A four-state model of the dipole moment μ_y of FOCl, bounded by hand

FOCl lies in the yz plane, with z pointing from O to Cl and F on the +y side. It has F–O = 1.42 Å, O–Cl = 1.71 Å and ∠FOCl = 107°. Take the Coulomb Hamiltonian Ĥ of 20 electrons (14 more are frozen) in 12 orbitals: 7a′² 8a′² 9a′² 2a″² 10a′² 11a′² 3a″² 12a′² 13a′² 4a″² of Hartree–Fock (RHF) in cc-pVDZ, and the 2 virtual combinations closest to the STO-3G space. A is the dipole moment μ_y, Σqy over all charges q, about the centre of nuclear charge (in D).

Keep only the RHF determinant Φ and the normalized parts 11a′² → 15a′² of ĤΦ, 11a′ → 15a′ of AΦ and 12a′² → 14a′² of ĤΦ. In that order, rounding defines a finite model. With rows separated by semicolons, the energy above Φ's, in 0.01 Eh, is
H = [0, 18, 0, 10; 18, 120, 10, 0; 0, 10, 74, 0; 10, 0, 0, 87],
and A = −0.465 + 0.1B, with
B = [0, 0, 36, 0; 0, 20, 36, 0; 36, 36, 10, 0; 0, 0, 0, 24].
Enclose ⟨B⟩ in the lowest eigenvector ψ of H, whose eigenvalue is E₀. Bounds are rounded outwards.

The bounds on s² and 2sΔ, and the second proof's energy U, are rounded up before they are used. Widths and the percentage come from the printed numbers.

Without its first row and column, H has Gershgorin discs that start at 120 − 10 = 110, 74 − 10 = 64 and 87. By interlacing, its second eigenvalue is at least β = 64. The discs of B give −62 ≤ B ≤ 82. A trial vector with mean energy U and variance σ² is within an angle of ψ whose sine s obeys s² ≤ σ²/(σ² + (β − U)²). If B has mean b and variance Δ² in it, splitting ψ along and across it gives b − 2sΔ − s²(b + 62) ≤ ⟨B⟩ ≤ b + 2sΔ + s²(82 − b).

Φ itself has U = b = 0, σ² = 18² + 10² = 424 and Δ² = 36² = 1296. So s² ≤ 424/(424 + 64²) ≈ 0.0939, 2sΔ ≤ 22.1, and ⟨B⟩ lies in [−28, 30].

First-order perturbation theory gives (1, −18/120, 0/74, −10/87), and 20 times that rounds to v = (20, −3, 0, −2). Then v·v = 413, Hv = (−74, 0, −30, 26) and Bv = (0, −60, 612, −48), so U = −1532/413 ≈ −3.70944, σ² = 7052/413 − U² ≈ 3.3151, b = 276/413 ≈ 0.668 and Δ² = 380448/413 − b² ≈ 920.7. So s² ≤ 3.3151/(3.3151 + 67.709²) ≈ 0.000723, 2sΔ ≤ 1.64, and ⟨B⟩ lies in [−1.1, 2.4].

Correcting each entry but the first by its residual over H_ii − U gives (20, −3 + 11.1/123.7, 30/77.7, −2 − 18.6/90.7), and 5 times that rounds to v = (100, −15, 2, −11). Then v·v = 10350, Hv = (−380, 20, −2, 43) and Bv = (72, −228, 3080, −264), so U = −38777/10350 ≈ −3.746570, σ² = 146653/10350 − U² ≈ 0.13258, b = 19684/10350 ≈ 1.902 and Δ² = 9613264/10350 − b² ≈ 925.2. So s² ≤ 0.13258/(0.13258 + 67.747²) ≈ 2.89×10⁻⁵, 2sΔ ≤ 0.328, and ⟨B⟩ lies in [1.57, 2.24].

A second proof needs no gap. If H + λB − L is positive, its mean in ψ gives λ⟨B⟩ ≥ L − E₀ ≥ L − U, with U = −3.7465 from the last v. Each L is just under the lowest eigenvalue of H + λB, found numerically, at the best of 12 round λ of each sign. For λ = 0.01 and L = −3.7307 that matrix is [3.7307, 18, 0.36, 10; 18, 123.9307, 10.36, 0; 0.36, 10.36, 77.8307, 0; 10, 0, 0, 90.9707]. Eliminating from the last row up, exactly but shown rounded, leaves [2.63144, 18, 0.36; 18, 123.9307, 10.36; 0.36, 10.36, 77.8307], then [2.62978, 17.95208; 17.95208, 122.55169], and finally 2.62978 − 17.95208²/122.55169 ≈ 6×10⁻⁵. All pivots are positive, so ⟨B⟩ ≥ (−3.7307 + 3.7465)/0.01 = 1.58.

For λ = −0.01 and L = −3.7672 that matrix is [3.7672, 18, −0.36, 10; 18, 123.5672, 9.64, 0; −0.36, 9.64, 77.6672, 0; 10, 0, 0, 90.5272]. Eliminating from the last row up, exactly but shown rounded, leaves [2.66256, 18, −0.36; 18, 123.5672, 9.64; −0.36, 9.64, 77.6672], then [2.66089, 18.04468; 18.04468, 122.37069], and finally 2.66089 − 18.04468²/122.37069 ≈ 4×10⁻⁵. All pivots are positive, so ⟨B⟩ ≤ (−3.7672 + 3.7465)/(−0.01) = 2.07.

The second proof's interval is 1.4 times narrower than the first proof's best. Together they put ⟨B⟩ in [1.58, 2.07], and this model's ⟨A⟩ in [−0.307, −0.258] D. Diagonalization (uncertified) gives E₀ = −3.7477, a second eigenvalue of 72.1 against β = 64, and ⟨B⟩ = 1.826, of whose size the width is 27%. With all ¹A′ states of these orbitals, ⟨A⟩ would be −0.26; the bounds cover neither the truncation nor the rounding.